11 repelling beads joined by 10 springs into a tree

Classical beads a to k move in a plane. Each of the springs ab, bc, bj, bk, cd, ch, de, df, dg, hi has the energy r²/2, and each of the 55 pairs of beads adds 1/r, r being their distance. Springs can cross. Enclose the lowest energy E₀.

Bounds are rounded outwards (lower ones down, upper ones up), the best c down, and energies in other dimensions up. Unless stated otherwise, gaps come from the printed bounds, and shares of the gap are rounded so that they add up.

For any w > 0, 1/r ≥ m(w) − wr²/2 with m = (3/2)w^(1/3), and equality at w = 1/r³. Giving each pair a weight w leaves Σ m(w) plus a quadratic form in the positions, with the matrix Ω = L − L(w), where L is the springs' graph Laplacian and L(w) that of the weights. So Ω ⪰ 0 proves E₀ ≥ Σ m(w).

Equal weights. The degrees are 1, 4, 3, 4, 1, 1, 1, 2, 1, 1, 1, and det(λ − L) = λ(λ − 1)⁴(λ² − 5λ + 1)(λ⁴ − 11λ³ + 38λ² − 45λ + 11). Its lowest nonzero root, 0.2087, must cover the eigenvalue 11w of L(w), so w = 0.01897 (rounded down) and E₀ ≥ 22.00.

Paths. There are 10, 16, 14, 15 pairs at graph distances D = 1, 2, 3, 4. Try w = c/D³. By Cauchy–Schwarz a pair's r² is at most D times the sum of r² along a shortest path, so it loads each spring there by c/D², shared equally among such paths. The loads, divided by c, are
bc cd: 1 + 5/4 + 10/9 + 12/16 = 4.1111
ch: 1 + 3/4 + 8/9 + 6/16 = 3.0139
ab bj bk de df dg: 1 + 3/4 + 2/9 + 4/16 = 2.2222
hi: 1 + 1/4 + 2/9 + 6/16 = 1.8472
Loads up to 1 keep Ω ⪰ 0, so c ≈ 0.2432. The unrounded c gives m ≈ 0.9363, 0.4682, 0.3121, 0.2341 and E₀ ≥ 24.73. Testing Ω directly allows c = 0.3452, for 27.79.

Free weights. E is convex in the Gram matrix of the beads, so its minimum in 10 dimensions is easy to find, and its unrounded distances give the best w, here rounded down.
pairs | D | r | w | m | r in 2D
ab bj bk de df dg | 1 | 1.305 | 0.449 | 1.1486 | 1.26–1.37
bc cd | 1 | 1.843 | 0.159 | 0.8126 | 1.89
ch | 1 | 1.487 | 0.304 | 1.0086 | 1.48
hi | 1 | 1.201 | 0.577 | 1.2488 | 1.20
ac ce cf cg cj ck | 2 | 2.772 | 0.0469 | 0.5409 | 2.57–3.27
aj ak ef eg fg jk | 2 | 1.907 | 0.144 | 0.7862 | 1.55–2.41
bd | 2 | 3.416 | 0.025 | 0.4386 | 3.55
bh dh | 2 | 2.769 | 0.0471 | 0.5417 | 2.78
ci | 2 | 2.687 | 0.0515 | 0.5581 | 2.68
ad be bf bg dj dk | 3 | 4.222 | 0.0132 | 0.3545 | 3.69–4.85
ah eh fh gh hj hk | 3 | 3.567 | 0.022 | 0.4203 | 2.83–4.04
bi di | 3 | 3.787 | 0.0184 | 0.3960 | 3.79
ae af ag ej ek fj fk gj gk | 4 | 4.969 | 0.00814 | 0.3017 | 3.39–6.11
ai ei fi gi ij ik | 4 | 4.474 | 0.0111 | 0.3346 | 3.50–4.91
Ω has the diagonal 0.145, 2.364, 2.045, 2.364, 0.145, 0.145, 0.145, 0.893, 0.268, 0.145, 0.145, and exact elimination finds only the positive pivots 0.145, 0.276, 0.434, 1.32, 0.002, 0.002, 0.002, 0.03, 0.0006, 0.0007. So E₀ ≥ 30.98. Weights of 14 digits (0.01 s) give 31.00, and with the best of 150 descents in 2D,
31.00 ≤ E₀ ≤ 31.49.

Relative to the upper bound, the gap is 30% with equal weights, 21% with paths, 12% with the best c and 1.6% with free weights. The relaxed optimum spans 6 dimensions (numerically), with Σx² = 39.2, 15.0, 1.82, 1.82, 1.82, 1.82 along its principal axes. The trial has Σx² = 43.9, 19.9. Of the gap, from unrounded values, 0.1% is the quadratic form Ω, and the tangents lose 99.9%, led by the rows of aj (44.9%), ae (14.8%) and ah (12.4%). The best energies found in 1D (42.10) and in 3D (31.07) obey the same bound.